The binding threshold of a well with an algebraic tail in five dimensions

(a) A particle in five dimensions has H = −∇² + V with V = gP and P = 1/(1 + r²) − 3/(1 + r²)² (ħ²/2m = 1). Enclose the coupling g* > 0 above which it has a negative level.
(b) Enclose the coupling g* > 0 above which it has a negative level with angular momentum ℓ = 2. The rest is as in (a).

(a) A lowest bound state would be nodeless, and so lie among radial states. Here ∇²ψ = ψ″ + 4ψ′/r, with weight r⁴. Put y = 1/(1 + r²) ∈ (0, 1], so that y′ = −2ry², r² = 1/y − 1 and P = y − 3y². For real W(r), integrating ‖ψ′ + Wψ‖² by parts gives H = A†A + U, with A = d/dr + W and U = V + div W − W², where div W = W′ + 4W/r. As A†A ≥ 0, H ≥ inf U, and a number lies under U if the difference can be written with no negative term. If U ≥ 0 at some g, nothing binds there or at any smaller g.

At g = 27/2, W = 27ry/5 has
  div W = 81y/5 + 54y²/5 and W² = 729y/25 − 729y²/25
  U = 27y/50 − 27y²/50 = (27/50)y(1 − y) ≥ 0
so g* ≥ 27/2.

Take ψ = φ = y^(11/4). Averaging over the normalized φ², ⟨yⁿ⁺¹⟩/⟨yⁿ⟩ = 2(n + 3)/(2n + 11), so ⟨y⟩ = 6/11 and ⟨y²⟩ = 48/143. Then
  kinetic = ⟨121y/4 − 121y²/4⟩ = 33/2 − 132/13 = 165/26
  potential/g = ⟨y − 3y²⟩ = 6/11 − 144/143 = −6/13
so it binds once g > (165/26)/(6/13) = 55/4, and g* ≤ 55/4 = 13.75.

So 13.500 ≤ g* ≤ 13.750, a gap of 1.8% of g* itself. Numerically (uncertified) g* ≈ 13.7500. On the same scale the lower bound misses it by 1.8%, and the upper by under 0.01%.

(b) Writing ψ = r²Yf(r), with Y a spherical harmonic, makes f a radial function in 9 dimensions, with ∇²f = f″ + 8f′/r and weight r⁸. For real W(r), integrating ‖f′ + Wf‖² by parts gives H = A†A + U, with A = d/dr + W and U = V + div W − W², where div W = W′ + 8W/r.

At g = 50, W = 34ry/3 has
  div W = 238y/3 + 68y²/3 and W² = 1156y/9 − 1156y²/9
  U = 8y/9 + 10y²/9 ≥ 0
so g* ≥ 50.

Take f = φ = y^(23/4). Averaging over the normalized φ², ⟨yⁿ⁺¹⟩/⟨yⁿ⟩ = 2(n + 7)/(2n + 23), so ⟨y⟩ = 14/23 and ⟨y²⟩ = 224/575. Then
  kinetic = ⟨529y/4 − 529y²/4⟩ = 161/2 − 1288/25 = 1449/50
  potential/g = ⟨y − 3y²⟩ = 14/23 − 672/575 = −14/25
so it binds once g > (1449/50)/(14/25) = 207/4, and g* ≤ 207/4 = 51.75.

So 50.00 ≤ g* ≤ 51.75, a gap of 3.4% of g* itself. Numerically (uncertified) g* ≈ 51.750. On the same scale the lower bound misses it by 3.4%, and the upper by under 0.01%.